Weighted clusters for the transverse-field Ising ferromagnet on a six-coordinated tetragonal net, J = (−1, −0.5), h = 2

Spins 1/2 with Pauli matrices X, Y, Z sit on an infinite six-coordinated tetragonal net. Its 3D cell has four sites (A1 to A4), and A4(1,0,0) is A4 shifted by (1,0,0) cells. Each cell's twelve bonds form two symmetry classes:
class 1, J₁ = −1: A1–A4, A1–A4(1,0,0), A2–A3, A2–A3(0,−1,0) (making chains)
class 2, J₂ = −0.5: A1–A2, A1–A2(0,1,0), A1–A2(0,0,1), A1–A2(1,0,1), A3–A4, A3–A4(1,0,0), A3–A4(0,0,−1), A3–A4(0,1,−1) (making separate nets)
H = Σ J ZᵢZⱼ − h Σ Xᵢ counts each bond once, with h = 2. Bound the ground-state energy per site, e.

Bounds are rounded outwards (lower ones down, upper ones up). Unless stated otherwise, gaps and percentages come from the printed numbers.

Let z₁, z₂ be the means of ⟨ZZ⟩ over each class and x that of ⟨X⟩ over the sites. Then e = −z₁ − z₂ − 2x. A site's X term anticommutes with its half of its bonds, of norm 2. Their squares add, so e ≥ −√(2² + 2²) ≥ −2.8285.

Any state bounds e from above. These repeat a unit along the given cell vectors, perhaps with commuting or disjoint gates on top, so that interval arithmetic can evaluate them on the infinite lattice.
optimized unit | repeated by | e ≤
four unentangled spins | (1,0,0) (0,1,0) (0,0,1) | −2.5 + 10⁻⁶
four spins with 12 commuting gates exp(−iθSᶻSᶻ), one a bond, in local axes | (1,0,0) (0,1,0) (0,0,1) | −2.5074
one 16-site cluster | (1,0,1) (1,0,−1) (1,−2,1) | −2.5048
one 16-site cluster joined by four 4-site gates | (1,0,1) (1,0,−1) (1,−2,1) | −2.5067

For Anderson's cluster bound, spread one cell's total couplings, −4 for z₁, −4 for z₂ and −8 for x, over the matching terms in a cluster, to make an operator W. Averaged over its symmetry copies, ⟨W⟩ = 4e in the ground state, so e ≥ λ/4 for its lowest eigenvalue λ. The weights can be tuned, and other terms added with weights that cancel over equivalent places, since neither changes that average. These are six of 50 clusters tried with tuned weights, each the best trade-off of bound and simplicity in its size range, except II, picked as a weaker contrast:
I, A1 with four of its six neighbours: A1, A4, A4(1,0,0), A2(0,0,1), A2(1,0,1)
II, a hexagon: A1, A2, A1(0,−1,0), A4(0,−1,0), A3(0,−1,1), A4
III, A1 with its six neighbours: A1, A4, A4(1,0,0), A2(0,0,1), A2(1,0,1), A2, A2(0,1,0)
IV, A1 with its six neighbours and two further sites: A1, A4, A4(1,0,0), A2(0,0,1), A2(1,0,1), A2, A2(0,1,0), A1(1,0,0), A1(−1,0,0)
V, A1 with its six neighbours and four further sites: A1, A4, A4(1,0,0), A2(0,0,1), A2(1,0,1), A2, A2(0,1,0), A1(1,0,0), A1(−1,0,0), A3(1,0,0), A3(−1,0,0)
VI, a class-1 bond with its ten neighbours: A1, A4, A3, A2(0,0,1), A1(−1,0,0), A4(1,0,0), A3(−1,0,0), A2(1,0,1), A2, A2(0,1,0), A3(0,0,1), A3(0,−1,1)

The table has certified lower bounds on e, with the number of free weights in brackets. The gap is from a row's best bound to the best trial state's energy, relative to that energy's magnitude, 2.5074.
cluster | sites | bonds by class | equal weights | tuned weights | added pair terms | added three-site terms | gap | seconds
I | 5 | 2+2 | −2.6785 | −2.5592 (2) | none free | none free | 2.1% | 0.1
II | 6 | 2+4 | −2.5982 | −2.5854 (1) | none free | none free | 3.1% | 0.3
III | 7 | 2+4 | −2.7237 | −2.5283 (4) | −2.5281 (9) | −2.5280 (14) | 0.82% | 0.6
IV | 9 | 4+6 | −2.6295 | −2.5194 (7) | −2.5168 (19) | −2.5165 (52) | 0.36% | 3
V | 11 | 4+8 | −2.6845 | −2.5162 (9) | −2.5131 (32) | −2.5128 (128) | 0.22% | 47
VI | 12 | 7+10 | −2.6236 | −2.5132 (9) | −2.5104 (37) | not run | 0.12% | 14
On VI, tuned weights close 95% of the gap from −2.6236 and added pair terms 2.4%. The 5 sites of I beat the 6 of II by 0.0262.

Number the sites of IV from 1 to 9. Each row's terms share its weight evenly.
for | terms | equal weight | mean in a ground state of that W | tuned weight
z₁ | 1–2, 1–3 | −2 | 0.808 | −3.4
z₁ | 2–9, 3–8 | −2 | 0.726 | −0.6
z₂ | 1–4, 1–5 | −4/3 | 0.721 | −2
z₂ | 1–6, 1–7 | −4/3 | 0.546 | −1.9
z₂ | 4–9, 5–8 | −4/3 | 0.651 | −0.1
x | 1 | −8/9 | 0.320 | −3.8
x | 2, 3 | −16/9 | 0.515 | −2
x | 4, 5 | −16/9 | 0.648 | −1
x | 6, 7 | −16/9 | 0.829 | −0.9
x | 8, 9 | −16/9 | 0.600 | −0.3
Equal weights let x be 0.320 on site 1 but 0.829 on the equivalent site 6. Tuning gives these two terms the weights −3.8 and −0.45, and both means become 0.549 in a mixture of the tuned W's lowest states. With these rounded weights, interval Cholesky factorization proves W ≥ −10.0780, so e ≥ −2.5195. The table's −2.5194 comes from a separate certificate, with the weights tuned to seven decimals.

That optimum still tells apart operators that the lattice makes equivalent. Added terms equalize the sets (a), (b) and (c) in turn, each the best of up to four tried, using six of the twelve further free weights.
set | added terms | mean just before its turn | weight
(a) | Z₁Z₈, Z₁Z₉ | 0.689 | −1.44
(a) | Z₂Z₃ | 0.699 | 0.52
(a) | Z₆Z₇ | 0.707 | 0.92
(b) | Y₁Y₈, Y₁Y₉ | −0.014 | −0.36
(b) | Y₂Y₃ | −0.007 | 0.12
(b) | Y₆Y₇ | 0.007 | 0.24
(c) | Y₁Y₄, Y₁Y₅ | −0.045 | −0.04
(c) | Y₁Y₆, Y₁Y₇ | −0.049 | −0.32
(c) | Y₅Y₈, Y₄Y₉ | −0.032 | 0.36
The ten earlier weights are now −3.7, −0.3, −2.09, −2.99, 1.08, −5.33, −1.41, −0.46, −0.5, −0.3. With this rounding, W ≥ −10.0680, so e ≥ −2.5170, a gain of 0.0025. With unrounded weights, the three steps bring 33%, 32% and 35% of the gain. The table's −2.5168 comes from a separate certificate, with all 19 free weights tuned to seven decimals.

The best lower bound is the table's entry for VI with added pair terms, whose certificate isn't printed. So −2.5104 ≤ e ≤ −2.5074, which is 0.0074 to 0.0104 below the unentangled state's −2.5. Quantum Monte Carlo on 864 sites at temperature 1/10 gives an uncertified −2.5082 ± 0.0007.
uncertified mean | optimum of cluster VI | best trial state | difference × coefficient in e
z₁ | 0.7330 | 0.7424 | −0.0094
z₂ | 0.7245 | 0.7354 | −0.0109
x | 0.5264 | 0.5148 | 0.0232
The last column adds up to 0.0029, which differs from cluster VI's gap of 0.0030 owing to rounding.

Retuning cluster V, without added terms, at other values of h gives these bounds, beside its uncertified means:
h | e ≥ | z₁ | z₂ | x
0.5 | −2.0314 | 0.98 | 0.98 | 0.13
1 | −2.1259 | 0.94 | 0.94 | 0.25
1.5 | −2.2857 | 0.85 | 0.85 | 0.39
2.5 | −2.8300 | 0.53 | 0.51 | 0.72
3 | −3.2256 | 0.35 | 0.32 | 0.85
4 | −4.1366 | 0.19 | 0.16 | 0.95
Used as a trial state at another h, the original ground state has energy e + (−x)(h − 2), which can't be below that row's bound. Since e ≤ −2.5074, h = 2.5 gives x ≤ (−2.8300 + 2.5074)/(−0.5) ≤ 0.646 and h = 1.5 gives x ≥ (−2.2857 + 2.5074)/0.5 ≥ 0.443.